Two electrons in an oblate quantum dot

Two electrons in a trap with frequencies 1, 1 and 1.5 have the relative Hamiltonian H = p² + ¼[x² + y² + 2.25z²] + λ/r on ℝ³, in oscillator units, with λ = 4. E₁ ≤ E₂ ≤ … are its singlet levels that are odd in z, with angular momentum 1 about that axis.

Bounds, including ρ, are rounded outwards (lower ones down, upper ones up). Gaps come from the printed numbers.

At λ = 0, the levels 1.5(i + ½) + (j + 1), with i odd and j = 1, 3, …, begin with 4.25 at (1, 1), 6.25 at (1, 3), 7.25 at (3, 1), 8.25 at (1, 5) and 9.25 at (3, 3). The tangent 4/r ≥ 6/2.71 − 2r²/2.71³ takes 0.4020 off each squared trap frequency, leaving modes 1.3594 and 0.7733. So E₁ ≥ 5.799 from 2.2140 + 1.5 × 1.3594 + 2 × 0.7733 and E₂ ≥ 7.346 from 2.2140 + 1.5 × 1.3594 + 4 × 0.7733.

Trial functions are rᵏ Y(l, m = 1) exp(−0.3r²), with θ the angle from the z axis and |l| ≤ k ≤ D. H sends rᵏ to [l(l + 1) − k(k + 1)]rᵏ⁻² + λrᵏ⁻¹ + (1.2k + 1.8)rᵏ + (−0.11 + 0.3125 cos²θ)rᵏ⁺², and between l = 2, 4 and 6, cos²θ has diagonal 3/7, 37/77, 27/55 and couplings √(8/147) and √(280/4719).

Levels rise with λ, and if Eₙ₊₁ ≥ ρ, a state with mean η < ρ and variance σ² proves Eₙ ≥ η − σ²/(ρ − η). So start from E₅ ≥ 9.25, and raise λ while the Ritz value of E₄ (D = 28) stays under that.
λ | Ritz values just below η | η − σ²/(ρ − η) | from here on
2.7 | 5.44, 7.28, 8.28 | 9.1788 − (1.6×10⁻¹⁶)/(9.25 − 9.1788) | E₄ ≥ 9.178

At λ = 4, take ρ = 9.178. On the lowest three Ritz vectors, each negative eigenvalue μ of H − ρ against (H − ρ)² gives one of Lehmann's lower bounds ρ + 1/μ, from E₃ down. E₁'s gap is relative to its Coulomb shift 1.73.
D | functions | E₃ | E₂ | E₁ | σ² for E₁ | gap | time
4 | 4 | [7.47, 8.96] | [6.89, 8.07] | [5.964, 5.991] | 0.053 | 1.6% | 6 ms
6 | 9 | [8.59, 8.78] | [7.697, 7.781] | [5.9758, 5.9770] | 0.0032 | 0.069% | 8 ms
8 | 16 | [8.744, 8.760] | [7.7461, 7.7532] | [5.976373, 5.976413] | 0.00012 | 0.0023% | 10 ms
12 | 36 | [8.758293, 8.758321] | [7.751558, 7.751571] | [5.976397442, 5.976397470] | 8.6×10⁻⁸ | 1.6×10⁻⁶% | 20 ms
For E₁ alone, ρ = 7.346 would have served too. E₁'s trial state has weights 0.9337, 0.0640, 0.0022 in l = 2, 4, 6, and under 0.0001 in each other l.